A moment hierarchy for spins 1 on a polyhedron of 6 triangles and 6 pentagons

All 14 sites have spin s = 1. H = Σ J Sᵢ·Sⱼ over 24 bonds:
J = 1 on the path 1–2–…–14, 1–3, 1–4, 2–4, 2–9, 3–7, 5–10, 6–12, 8–13, 11–13, 11–14, 12–14
It has 4,782,969 states and 12 site symmetries. Enclose its ground-state energy E₀.

Bounds are rounded outwards (lower ones down, upper ones up). Gaps and percentages come from the printed bounds.

Luttinger–Tisza. As a matrix, J + diag(μ) ⪰ 0 for μ = 1.53 on {1,14}, 1.63 on {2,3,4,11,12,13} and 2.61 on {5…10}. Then H + ½Σ μSᵢ² is a sum of squares, and E₀ ≥ −½Σ μ s(s+1) = −½(2×1.53×2 + 6×1.63×2 + 6×2.61×2) ≥ −28.500. With s² instead, unentangled states have ⟨H⟩ ≥ −14.250.

Or split H into solvable pieces and their symmetry images, and add up the minima. S(A) sums the spins on the sites A:
  0.5 S(1,2,3,4)² ≥ 0; likewise S(11,12,13,14)²
  0.5 S₅·S(4,6) ≥ −0.5×1×(2 + 1) = −1.5 [12 images]
Pairs in several pieces get their full J: 2×0.5 = 1 on 2–9, 5–6 (and pairs equivalent by symmetry). Subtract the squares' s(s+1) terms, 4×2 = 8. So E₀ ≥ −12×1.5 − 8 = −26. Luttinger–Tisza's optimum would make 0.5 S₅·S(4,6) ≈ −1.75, below its minimum.

From above, couple spins of sizes a and b to c (a ⊗ b → c), step by step. In a coupled state Sᵢ acts as gᵢS(A) (projection theorem), with g = 1 at first. Joining A to B adds the energy K times the product S(A)·S(B), where K = Σ J gᵢgⱼ over the bonds between them:
  Align S(1,9) to 2: g = 1/2.
  Align S(3,8) to 2: g = 1/2.
  Align S(4,13) to 2: g = 1/2.
  Align S(5,11) to 2: g = 1/2.
  Align S(6,14) to 2: g = 1/2.
  S(6,14) with S₁₂, 2 ⊗ 1 → 1: product (2 − 6 − 2)/2 = −3, K = 2×1×(1/2) = 1, energy −3; g scales by (6 − 3)/2 = 3/2 and −1/2.
  S(3,8) with S(6,12,14), 2 ⊗ 1 → 3: product (12 − 6 − 2)/2 = 2, K = 0, energy 0; g scales by (6 + 2)/12 = 2/3 and 1/3.
  S(3,6,8,12,14) with S₇, 3 ⊗ 1 → 2: product (6 − 12 − 2)/2 = −4, K = 2×1×(1/3) + 1×(1/4) = 11/12, energy −11/3; g scales by (12 − 4)/6 = 4/3 and −1/3.
  S(5,11) with S₁₀, 2 ⊗ 1 → 1: product (2 − 6 − 2)/2 = −3, K = 2×1×(1/2) = 1, energy −3; g scales by (6 − 3)/2 = 3/2 and −1/2.
  S(4,13) with S(5,10,11), 2 ⊗ 1 → 1: product (2 − 6 − 2)/2 = −3, K = 2×1×(1/2)×(3/4) = 0.75, energy −2.25; g scales by (6 − 3)/2 = 3/2 and −1/2.
  S(3,6,7,8,12,14) with S(4,5,10,11,13), 2 ⊗ 1 → 1: product (2 − 6 − 2)/2 = −3, K = 2×1×(4/9)×(3/4) + 2×1×(−3/8)×(1/3) + 1×(−3/8)×(−2/9) + 1×(−2/9)×(3/4) + 1×(1/3)×(3/4) = 7/12, energy −1.75; g scales by (6 − 3)/2 = 3/2 and −1/2.
  S₂ with S(3…8,10…14), 1 ⊗ 1 → 2: product (6 − 2 − 2)/2 = 1, K = 1×(2/3) + 1×(−3/8) = 7/24, energy 7/24; g scales by 1/2 and 1/2.
  S(1,9) with S(2…8,10…14), 2 ⊗ 2 → 0: product (0 − 6 − 6)/2 = −6, K = 2×1×(1/2)×(1/2) + 2×1×(1/3)×(1/2) + 1×(−3/16)×(1/2) + 1×(−1/16)×(1/2) = 17/24, energy −4.25.
So E₀ ≤ −2×3 − 11/3 − 2.25 − 1.75 + 7/24 − 4.25 = −17.625, with S = 0.

Matrix-product states of spin 0 keeping 10, 30, 100 and 300 multiplets (3 s) certify E₀ ≤ −19.869, −20.029, −20.086 and −20.086. From below, minimize ⟨H⟩ over moments that obey ⟨O†O⟩ ≥ 0 for O in a growing span of operators, and two commutator conditions that any ground state meets. Quadratics are Sᵢ·Sⱼ, Sᵢ×Sⱼ and the symmetric traceless tensors SᵢᵃSⱼᵇ (also with i = j). Gaps are relative to the best trial energy, −20.086:
  the identity and the 14 spins, which is Luttinger–Tisza with the best μ (15 moments, <0.1 s): E₀ ≥ −28.414, gap 41%
  + quadratics on the 24 bonds (138 moments, <0.1 s): E₀ ≥ −21.407, gap 6.6%
  + quadratics on 60 pairs within distance 2 (372 moments, 0.4 s): E₀ ≥ −21.137, gap 5.2%
  + quadratics on all 91 pairs (444 moments, 0.6 s): E₀ ≥ −20.944, gap 4.3%
  + ⟨[H, Sᵢ·Sⱼ×Sₖ]⟩ = 0 (444 moments, 0.5 s): E₀ ≥ −20.909, gap 4.1%
  + ⟨[O†, [H, O]]⟩ ≥ 0 (444 moments, 2 s): E₀ ≥ −20.751, gap 3.3%
  + Sᵢ(Sⱼ·Sₖ) and Sᵢ·Sⱼ×Sₖ on connected sites (1725 moments, 5 s): E₀ ≥ −20.428, gap 1.7%
So −1.4592 ≤ E₀/14 ≤ −1.4347. Entanglement gains at least −14.25 + 20.086 = 5.836, and the enclosure's width, 0.342, is 5.9% of that.

The quadratics gain 7.47 in reaching −20.944. That bound falls to −21.548 (8% of the gain lost) without Sᵢ·Sⱼ, falls to −24.585 (49% of the gain lost) without Sᵢ×Sⱼ and falls to −20.986 (under 1% of the gain lost) without the tensors.

Uncertified mean ⟨Sᵢ·Sⱼ⟩ in the last relaxation (trial state in brackets), for 67 of the 91 pairs:
  distance 1: −0.794 (−0.796) on 6 pairs like 1–2, −0.258 (−0.233) on 6 pairs like 2–3, −1.299 (−1.271) on 6 pairs like 2–9, −1.053 (−1.048) on 6 pairs like 5–6
  distance 2: 0.668 (0.699) on 6 pairs like 1–5, −0.088 (−0.141) on 12 pairs like 2–5, 0.558 (0.537) on 12 pairs like 2–8
  distance 3: −0.651 (−0.686) on 6 pairs like 1–6
  distance 4: 0.366 (0.363) on 6 pairs like 1–11
  distance 5: −0.761 (−0.739) on 1–14
The pieces' gap of 29% arises as the trial state's unrounded correlations give 0.5 S(1,2,3,4)² ≈ 0.91 against 0 and 0.5 S₅·S(4,6) ≈ −1.16 against −1.5.

With ⟨H⟩ at most the trial energy, quadratics and commutators certify that in any ground state ⟨Sᵢ·Sⱼ⟩, averaged over the 6 pairs like 2–3, is in [−0.647, 0.203], which leaves its sign open. Likewise S(S+1) ≤ 3.9, so the total spin is at most 1.